A particle in an octomino

· · · A ·
B · · C D
E F G H ·

A to H are unit squares. Bound the lowest eigenvalue λ of the continuum −∇² in the lettered region, with ψ = 0 on its walls. Is the five-point finite-difference eigenvalue a bound here?

Bounds are rounded outwards (lower ones down, upper ones up). Gaps and percentages come from the printed bounds.

Enlarging the region lowers λ, so the enclosing 5×3 box gives λ ≥ π²(1/25 + 1/9) ≥ 1.491. Rounding it into a disc of the same area 8 also lowers it (Faber–Krahn), so λ ≥ 2.4048²π/8 ≥ 2.271. Along a wall-to-wall chord of length ℓ, the kinetic energy is at least π²/ℓ² per unit probability. Summed over the axis-parallel chords through a point, 1/ℓ² is 1/16 + 1/9 = 25/144 in H; 1/16 + 1/4 = 5/16 in E; 1/9 + 1/4 = 13/36 in C; 1/16 + 1 = 17/16 in F and G; 1/9 + 1 = 10/9 in A; 1/4 + 1 = 5/4 in B and D. So λ ≥ 25π²/144 ≥ 1.713.

The inscribed 4×1 rectangle EFGH gives λ ≤ 17π²/16 ≤ 10.49. A better trial state mixes the normalized ground states of four rectangles, each extended by zero: u₁ on EFGH (4×1, level 10.49), u₂ on ACH (1×3, level 10.97), u₃ on BE (1×2, level 12.34) and u₄ on CD (2×1, level 12.34). Where they overlap, (∫uᵢuⱼ, ∫∇uᵢ·∇uⱼ) is (0.0859, 0.148) for u₁u₂; (0.144, 0.445) for u₁u₃; (0.429, 1.54) for u₂u₄. These are rounded to the safe side, and ψ = 5u₁ + 10u₂ + u₃ + 7u₄ has ∫ψ² ≥ 245.09 and ∫|∇ψ|² ≤ 2211.1, so λ ≤ 9.022.

Hersch's method gives each shared edge its own number p, and adds p∫ψ² over that edge to the energy on one side and −p∫ψ² on the other, which changes nothing in total. Each square then separates into intervals with these Robin coefficients at their ends (∞ at walls), and λ is at least the lowest square's level. The table gives each interval's two coefficients and its ground state, with rounded constants and coordinates measured within the square, and adds up the exact levels, each rounded down.

square | x ends: ground state | y ends: ground state | level ≥
A | (∞, ∞): sin(πx) | (−1.9, ∞): sinh(1.80(1−y)) | 9.86 − 3.24 = 6.62
B | (∞, ∞): sin(πx) | (−1.9, ∞): sinh(1.80(1−y)) | 9.86 − 3.24 = 6.62
C | (∞, 1.9): sin(2.27x) | (0.3, 1.9): sin(1.23(1−y) + 0.58) | 5.14 + 1.52 = 6.66
D | (−1.9, ∞): sinh(1.80(1−x)) | (∞, ∞): sin(πy) | −3.24 + 9.86 = 6.62
E | (∞, −0.4): sin(1.26x) | (∞, 1.9): sin(2.27y) | 1.59 + 5.14 = 6.73
F | (0.4, −1.7): cosh(1.76x + 0.23) | (∞, ∞): sin(πy) | −3.12 + 9.86 = 6.74
G | (1.7, −1.7): exp(1.7x) | (∞, ∞): sin(πy) | −2.89 + 9.86 = 6.97
H | (1.7, ∞): sin(2.22(1−x)) | (∞, −0.3): sin(1.35y) | 4.94 + 1.82 = 6.76

Hence λ ≥ 6.62, set by A, B and D. Subdividing tightens this. Each row below uses the optimal p on its grid for the lower bound, and Rayleigh–Ritz with piecewise biquadratic functions for the upper one. Graded parts grow as 1:3:5:… from both ends.

parts per side | numbers p | functions | lower | upper | gap/upper | time
1 | 7 | 15 | 6.71 | 8.00 | 16% | 4 ms
2 equal | 46 | 93 | 7.06 | 7.88 | 10% | 10 ms
4 equal | 220 | 441 | 7.40 | 7.80 | 5.1% | 30 ms
8 equal | 952 | 1905 | 7.59 | 7.77 | 2.3% | 80 ms
8 graded | 952 | 1905 | 7.667 | 7.751 | 1.1% | 90 ms
16 graded | 3952 | 7905 | 7.723 | 7.748 | 0.32% | 0.5 s

The certificate's 6.62 closes 79% of the gap between Faber–Krahn's 2.271 and the upper bound 7.748.

On a box, the five-point Laplacian always underestimates λ. On this region it gives, in floating point:

spacing | inner points | eigenvalue | verdict
1/2 | 15 | 7.770 | too high
1/3 | 46 | 7.982 | too high
1/4 | 93 | 7.978 | too high
1/6 | 235 | 7.922 | too high
1/8 | 441 | 7.881 | too high
1/12 | 1045 | 7.834 | too high
1/16 | 1905 | 7.809 | too high
1/24 | 4393 | 7.786 | too high

So it is not a lower bound here.